Density-matrix bounds for KNH₂ as its N–H bonds stretch, (6e, 8o)

The model geometry is planar C2v, with these bond lengths in Å: K–N 2.37; each N–H 1.03. Angle: H1–N–H2 102°. From there N–H1 and N–H2 are set to r = 1.03, 1.2, 1.5, 1.8, 2.1 and 2.6 Å, the pieces moving rigidly. At each point H is the Coulomb Hamiltonian of 6 electrons in the 8 natural orbitals of a ¹A₁ CASSCF/def2-SVP solution, with 11 inner orbitals (7 a₁, 2 b₁, 2 b₂) kept full. This finite model is defined by its integrals in double precision, and its lower bounds say nothing about the continuum.

Orbitals at 1.03 Å (C2v labels; main atomic weights; outer means beyond the valence shells):
1 (b₁): N 2pπ
2 (a₁): σ(N–H); N 2p 60%, H 1s 35%
3 (b₂): σ(N–H); N 2p 57%, H 1s 43%
4 (a₁): σ*(N–H); H 1s 51%, N 2p 24%
5 (b₁): outer N p
6 (b₂): σ*(N–H); H 1s 54%, N 2p 40%
7 (b₂), 8 (a₁): outer

E(r) is H's lowest singlet eigenvalue, in millihartree (mEh) from −654.610 hartree. The correlation energy will mean its depth below the restricted Hartree–Fock solution of H that is reached from Φ, the closed-shell determinant of these orbitals with most weight in that state. How do the lower bounds hold up along this path, and do MP2 or coupled cluster fall below them?

Energy bounds are rounded outwards (lower ones down, upper ones up), and MP2, CCSD and CCSD(T) energies towards E. The bounds' gaps, and the percentages that follow, come from the printed numbers.

⟨H⟩ is linear in the one- and two-electron density matrices (the moments), so its minimum under conditions that every state obeys is a lower bound, here certified in interval arithmetic. The minimizing moments are called the optimum. With annihilators a, occupations n = a†a and their total N, ⟨B†B⟩ ≥ 0 for any linear combination B of monomials aa (D), a†a† (Q) or a†a (G). For aaa (T1) or a†aa (T2), the three-electron terms cancel in ⟨B†B + BB†⟩ ≥ 0. The moments are spin-invariant, and obey the sum rules ⟨X(N − 6)⟩ = ⟨XS_z⟩ = 0 for X = 1 or a†a.

Full CI gives the trial state Ψ (¹A₁), which is numerically exact, so the gaps below are the lower bounds' own slack.
r | natural occupations | weight of Φ | correlation energy | E ≤
1.03 Å | 1.97 1.97 1.97 0.03 0.02 0.02 0.01 0.00 | 0.96 | 93.2 | −93.074
1.2 Å | 1.97 1.96 1.95 0.04 0.04 0.03 0.01 0.01 | 0.94 | 106 | −65.042
1.5 Å | 1.97 1.90 1.90 0.10 0.09 0.03 0.01 0.01 | 0.89 | 134 | 30.265
1.8 Å | 1.97 1.79 1.78 0.22 0.20 0.03 0.01 0.01 | 0.79 | 173 | 106.852
2.1 Å | 1.97 1.64 1.62 0.38 0.35 0.03 0.01 0.01 | 0.65 | 222 | 154.660
2.6 Å | 1.97 1.36 1.32 0.68 0.63 0.03 0.01 0.01 | 0.41 | 316 | 189.176

Lower bounds, with each gap as a share of the correlation energy:
r | DQ | DQG | DQG+T1 | DQG+T1+T2
1.03 Å | −499 (436%) | −101.16 (8.7%) | −97.62 (4.9%) | −93.327 (0.27%)
1.2 Å | −506 (416%) | −73.50 (8.0%) | −69.77 (4.5%) | −65.379 (0.32%)
1.5 Å | −488 (387%) | 22.46 (5.8%) | 25.52 (3.5%) | 29.834 (0.32%)
1.8 Å | −506 (354%) | 96.56 (5.9%) | 100.85 (3.5%) | 106.265 (0.34%)
2.1 Å | −566 (325%) | 141.45 (6.0%) | 146.94 (3.5%) | 153.799 (0.39%)
2.6 Å | −666 (271%) | 175.31 (4.4%) | 180.23 (2.8%) | 188.309 (0.27%)
mean seconds | 0.07 | 0.1 | 0.3 | 1.6

Next is the DQG optimum, uncertified. An eigenvalue is the least value of a condition's mean square over B with coefficients of norm 1 (– if above −10⁻⁵). At 2.6 Å another singlet is so close that the optimum may resemble a mixture of states.
r | DQG gap | largest difference from Ψ's occupations | T1 eigenvalue | T2 eigenvalue | gap closed by T1
1.03 Å | 8.086 | 0.0074 | −0.0043 | −0.0060 | 44%
1.2 Å | 8.458 | 0.0094 | −0.0047 | −0.0067 | 44%
1.5 Å | 7.805 | 0.016 | −0.0082 | −0.015 | 39%
1.8 Å | 10.292 | 0.044 | −0.019 | −0.033 | 42%
2.1 Å | 13.21 | 0.075 | −0.030 | −0.056 | 42%
2.6 Å | 13.866 | 0.17 | −0.056 | −0.089 | 35%

At 1.03 Å, Ψ has the leading weights |22200000⟩ 0.958, |21110100⟩ 0.0073, |02202000⟩ 0.0059 (digits are occupations of that point's natural orbitals, in order). The DQG optimum violates T1, for example on orbitals 2, 3 [σ(N–H)] and 4 [σ*(N–H)]. Take B₁ = a₄↑a₃↓a₃↑ and B₂ = a₄↑a₂↓a₂↑ (braces are anticommutators).
rounded mean of | Ψ | DQG
{B₁†, B₁} = n₃↑n₃↓n₄↑ + (1−n₃↑)(1−n₃↓)(1−n₄↑) = 1 − n₃↑ − n₃↓ − n₄↑ + n₃↑n₃↓ + n₃↑n₄↑ + n₃↓n₄↑ | 0.0142 | 0.0146
{B₂†, B₂} = n₂↑n₂↓n₄↑ + (1−n₂↑)(1−n₂↓)(1−n₄↑) | 0.0027 | 0.0008
{B₁†, B₂} = [n₄↑ + (1−n₄↑)]a†₃↑a†₃↓a₂↓a₂↑ = a†₃↑a†₃↓a₂↓a₂↑ | 0.0046 | 0.0057
In the last column the cross term's size exceeds the Cauchy–Schwarz limit √(0.0146×0.0008) = 0.0034. For B = B₁ − 2B₂, ⟨B†B + BB†⟩ = 0.0146 + 4×0.0008 − 4×0.0057 = −0.0050, against 0.0066 in Ψ. Alone, this 2×2 block gives E ≥ −101.09, closing 0.9% of the gap.

That optimum also violates T2, for example on orbitals 2, 3 [σ(N–H)] and 6 [σ*(N–H)]. Take B₁ = a†₃↓a₆↑a₂↑ and B₂ = a†₂↓a₆↑a₃↑.
rounded mean of | Ψ | DQG
{B₁†, B₁} = n₂↑(1−n₃↓)n₆↑ + (1−n₂↑)n₃↓(1−n₆↑) = n₃↓ − n₂↑n₃↓ + n₂↑n₆↑ − n₃↓n₆↑ | 0.0137 | 0.0148
{B₂†, B₂} = (1−n₂↓)n₃↑n₆↑ + n₂↓(1−n₃↑)(1−n₆↑) | 0.0042 | 0.0011
{B₁†, B₂} = −[n₆↑ + (1−n₆↑)]a†₂↑a†₂↓a₃↓a₃↑ = −a†₂↑a†₂↓a₃↓a₃↑ | −0.0046 | −0.0057
In the last column the cross term's size exceeds the Cauchy–Schwarz limit √(0.0148×0.0011) = 0.0040. For B = B₁ + 2B₂, ⟨B†B + BB†⟩ = 0.0148 + 4×0.0011 − 4×0.0057 = −0.0036, against 0.0121 in Ψ. Alone, this 2×2 block gives E ≥ −101.12, closing 0.5% of the gap.

At 2.6 Å, where the DQG gap is largest in mEh, Ψ has the leading weights |22200000⟩ 0.414, |21111000⟩ 0.206, |22020000⟩ 0.144. The DQG optimum violates T1, for example on orbitals 2, 3 [σ(N–H)] and 4, 5 [σ*(N–H)]. Take B₁ = a₅↑a₄↑a₂↓ and B₂ = a₄↓a₄↑a₃↑.
rounded mean of | Ψ | DQG
{B₁†, B₁} = n₂↓n₄↑n₅↑ + (1−n₂↓)(1−n₄↑)(1−n₅↑) = 1 − n₂↓ − n₄↑ − n₅↑ + n₂↓n₄↑ + n₂↓n₅↑ + n₄↑n₅↑ | 0.021 | 0.000
{B₂†, B₂} = n₃↑n₄↑n₄↓ + (1−n₃↑)(1−n₄↑)(1−n₄↓) | 0.010 | −0.009
{B₁†, B₂} = [n₄↑ + (1−n₄↑)]a†₂↓a†₅↑a₄↓a₃↑ = a†₂↓a†₅↑a₄↓a₃↑ | −0.012 | −0.027
The last column's −0.009 for B₂ is already impossible, and the cross term makes it worse. For B = B₁ + B₂, ⟨B†B + BB†⟩ = 0.000 − 0.009 − 2×0.027 = −0.063, against 0.007 in Ψ. Alone, this 2×2 block gives E ≥ 175.64, closing 2.4% of the gap.

That optimum also violates T2, for example on orbitals 2, 3 [σ(N–H)] and 4 [σ*(N–H)]. Take B₁ = a†₃↓a₄↓a₂↑ and B₂ = a†₂↓a₄↓a₃↑.
rounded mean of | Ψ | DQG
{B₁†, B₁} = n₂↑(1−n₃↓)n₄↓ + (1−n₂↑)n₃↓(1−n₄↓) = n₃↓ − n₂↑n₃↓ + n₂↑n₄↓ − n₃↓n₄↓ | 0.292 | 0.218
{B₂†, B₂} = (1−n₂↓)n₃↑n₄↓ + n₂↓(1−n₃↑)(1−n₄↓) | 0.028 | 0.003
{B₁†, B₂} = −[n₄↓ + (1−n₄↓)]a†₂↑a†₂↓a₃↓a₃↑ = −a†₂↑a†₂↓a₃↓a₃↑ | −0.046 | −0.098
In the last column the cross term's size exceeds the Cauchy–Schwarz limit √(0.218×0.003) = 0.026. For B = B₁ + 2B₂, ⟨B†B + BB†⟩ = 0.218 + 4×0.003 − 4×0.098 = −0.162, against 0.220 in Ψ. Alone, this 2×2 block gives E ≥ 175.62, closing 2.2% of the gap.

MP2, CCSD (iterated from the CISD amplitudes) and CCSD(T) are floating-point values for the same H, on the restricted Hartree–Fock solution that Φ relaxes to. A value below a lower bound is marked with the first rung that shows it. A ? means that the printed bounds do not decide. Unmarked values lie above E.
r | HOMO–LUMO gap (hartree) | MP2 | CCSD | CCSD(T)
1.03 Å | 1.03 | −82.9 | −92.46 | −92.73
1.2 Å | 0.84 | −52.0 | −63.90 | −64.51
1.5 Å | 0.60 | 54.6 | 33.9 | 30.97
1.8 Å | 0.49 | 152.0 | 114.3 | 106.814 ?
2.1 Å | 0.39 | 223.0 | 165.3 | 150.4 < DQG+T1+T2
2.6 Å | 0.25 | 302.2 | 198.2 | 132.0 < DQG
CCSD(T) is below this H's exact energy at 2.1 Å and 2.6 Å, at 2.6 Å by at least 188.309 − 132.0 = 56.309 mEh (18% of the correlation energy).

One point's lower bound and another's upper bound enclose E(2.6 Å) − E(1.03 Å), which the trial energies put at 282.25.
conditions | at least | at most | width over that
DQG | 175.31 − (−93.074) = 268.384 | 189.176 − (−101.16) = 290.336 | 7.8%
DQG+T1 | 180.23 − (−93.074) = 273.304 | 189.176 − (−97.62) = 286.796 | 4.8%
DQG+T1+T2 | 188.309 − (−93.074) = 281.383 | 189.176 − (−93.327) = 282.503 | 0.40%
DQG proves that 1.03 Å is the lowest of these points in this orbital space, whereas DQ cannot rule out 1.2 Å, 1.5 Å, 1.8 Å, 2.1 Å or 2.6 Å.